The order of the low levels of BHeH⁶⁺ (line with spacings R and 3R/2, R = 1 bohr)

Two electrons move in the continuum around fixed nuclei: H, B and He lie on a line in that order, with spacings R and 3R/2, where R = 1. In atomic units Ĥ = h₁ + h₂ + 1/r₁₂, with h = −∇²/2 − 1/r_H − 5/r_B − 2/r_He. Energies omit the nuclear repulsion, 5/1 + 10/1.5 + 2/2.5 ≈ 12.467. The point group is C∞v, of whose rotations about the z axis only multiples of 45° are used to sort the states. Levels are numbered 1¹Σ⁺, 2¹Σ⁺, … in each sector. How much of their order can be proved?

Bounds are rounded outwards (lower ones down, upper ones up). Gaps come from the printed numbers.

The states of h below −1.55 are counted by the eigenvalues above 1 of its Birman–Schwinger kernel. Expanding that in 1950 Sturmians, with a bound on the rest, shows that eigenvalue number 31 is at most 0.968, so there are only 30: 10×σ + 6×π + 3×δ + φ. Gaussian orbitals |i⟩ approximate those, and 6×σ + 3×π + δ more allow for correlation. Bounds on their residuals prove h ≥ Σ eᵢ|i⟩⟨i| − 1.55(1 − P), where P projects on all 44. These are the main ones used below, with their radius about the centre of charge, their mean inverse distance from each kind of centre (which shows where they sit) and their e:

orbital | √⟨r²⟩ | ⟨1/r_H⟩ | ⟨1/r_B⟩ | ⟨1/r_He⟩ | e
1σ | 0.428 | 1.00 | 5.00 | 0.67 | −14.843
2σ | 1.10 | 0.64 | 1.05 | 1.61 | −6.166
3σ | 1.26 | 1.56 | 1.34 | 0.60 | −5.483
1π | 1.02 | 0.81 | 1.34 | 0.63 | −5.155
4σ | 1.3 | 0.59 | 1.07 | 1.40 | −4.268
2π | 1.6 | 0.60 | 0.72 | 0.76 | −3.260
5σ | 1.9 | 0.77 | 0.75 | 0.63 | −3.108
1δ | 1.8 | 0.56 | 0.69 | 0.51 | −2.863
3π | 2.2 | 0.58 | 0.70 | 0.43 | −2.707
6σ | 2.4 | 0.70 | 0.71 | 0.39 | −2.690

Without repulsion a configuration has its bare energy, the sum of its e. A state with an electron outside P is only known to lie above −14.843 − 1.55 = −16.393, a ceiling on every bound from these orbitals. Bazley's projection restores part of the repulsion: by Cauchy–Schwarz, 1/r₁₂ is at least the operator that is (Q r₁₂ Q)⁻¹ on a set Q of configurations and 0 elsewhere, so that replacement lowers every level. Here Q holds all 1936 products, and the true Ĥ in the same space gives upper bounds (28 s). Each gap is relative to the level's distance below the one-electron ion at −14.834.

level | leading configuration (uncertified) | its bare energy | lower | upper | gap
1¹Σ⁺ | (1σ)² 98% | −14.843 − 14.843 = −29.686 | −26.954 | −26.689 | 2.2%
1³Σ⁺ | 1σ 2σ 96% | −14.843 − 6.166 = −21.009 | −20.122 | −20.107 | 0.28%
2¹Σ⁺ | 1σ 2σ 94% | −14.843 − 6.166 = −21.009 | −20.068 | −20.040 | 0.54%
2³Σ⁺ | 1σ 3σ 96% | −14.843 − 5.483 = −20.326 | −19.298 | −19.273 | 0.56%
3¹Σ⁺ | 1σ 3σ 94% | −14.843 − 5.483 = −20.326 | −19.152 | −19.090 | 1.5%
1³Π | 1σ 1π 97% | −14.843 − 5.155 = −19.998 | −18.878 | −18.854 | 0.60%
1¹Π | 1σ 1π 95% | −14.843 − 5.155 = −19.998 | −18.772 | −18.726 | 1.2%
3³Σ⁺ | 1σ 4σ 97% | −14.843 − 4.268 = −19.111 | −18.248 | −18.217 | 0.92%
4¹Σ⁺ | 1σ 4σ 93% | −14.843 − 4.268 = −19.111 | −18.151 | −18.091 | 1.8%
2³Π | 1σ 2π 97% | −14.843 − 3.260 = −18.103 | −17.435 | −17.412 | 0.89%
2¹Π | 1σ 2π 96% | −14.843 − 3.260 = −18.103 | −17.425 | −17.400 | 0.97%
4³Σ⁺ | 1σ 5σ 90% | −14.843 − 3.108 = −17.951 | −17.309 | −17.289 | 0.81%
5¹Σ⁺ | 1σ 5σ 87% | −14.843 − 3.108 = −17.951 | −17.284 | −17.256 | 1.2%
1³Δ | 1σ 1δ 96% | −14.843 − 2.863 = −17.706 | −17.070 | −17.047 | 1.0%
1¹Δ | 1σ 1δ 96% | −14.843 − 2.863 = −17.706 | −17.068 | −17.044 | 1.1%
5³Σ⁺ | 1σ 6σ 92% | −14.843 − 2.690 = −17.533 | −16.965 | −16.940 | 1.2%
3³Π | 1σ 3π 93% | −14.843 − 2.707 = −17.550 | −16.944 | −16.921 | 1.1%

The same calculation puts every other level at −16.916 or above, so exactly 5·1 + 3·2 + 5·3 + 4·6 = 50 states lie lower, counting each level's spin and spatial degeneracy. The proved order is 1¹Σ⁺ < 1³Σ⁺ < 2¹Σ⁺ < 2³Σ⁺ < 3¹Σ⁺ < 1³Π < 1¹Π < 3³Σ⁺ < 4¹Σ⁺ < {2³Π, 2¹Π} < 4³Σ⁺ < 5¹Σ⁺ < {1³Δ, 1¹Δ} < {5³Σ⁺, 3³Π}, with overlapping enclosures in braces.

Separate Temple–Lehmann bounds with correlated Gaussians narrow 1¹Σ⁺ to [−26.7009946, −26.7009682], 1³Σ⁺ to [−20.108721, −20.108159] and 1³Π to [−18.857652, −18.856827].

Where one configuration makes up at least half of both a triplet and a singlet of the same symmetry, the best of these enclosures test Hund's rule. The means are those of the pure configuration in each spin:

configuration | levels | ⟨r₁₂⟩ | ⟨1/r₁₂⟩ | singlet − triplet | lower level
1σ 2σ | 1³Σ⁺, 2¹Σ⁺ | 1.24, 1.21 | 0.956, 1.07 | [0.040159, 0.068721] | triplet
1σ 3σ | 2³Σ⁺, 3¹Σ⁺ | 1.11, 1.08 | 1.06, 1.29 | [0.121, 0.208] | triplet
1σ 1π | 1³Π, 1¹Π | 1.00, 0.944 | 1.20, 1.39 | [0.084827, 0.131652] | triplet
1σ 4σ | 3³Σ⁺, 4¹Σ⁺ | 1.39, 1.37 | 0.893, 1.04 | [0.066, 0.157] | triplet
1σ 2π | 2³Π, 2¹Π | 1.65, 1.65 | 0.708, 0.724 | [−0.013, 0.035] | undecided
1σ 5σ | 4³Σ⁺, 5¹Σ⁺ | 1.78, 1.77 | 0.711, 0.757 | [0.005, 0.053] | triplet
1σ 1δ | 1³Δ, 1¹Δ | 1.69, 1.69 | 0.686, 0.692 | [−0.021, 0.026] | undecided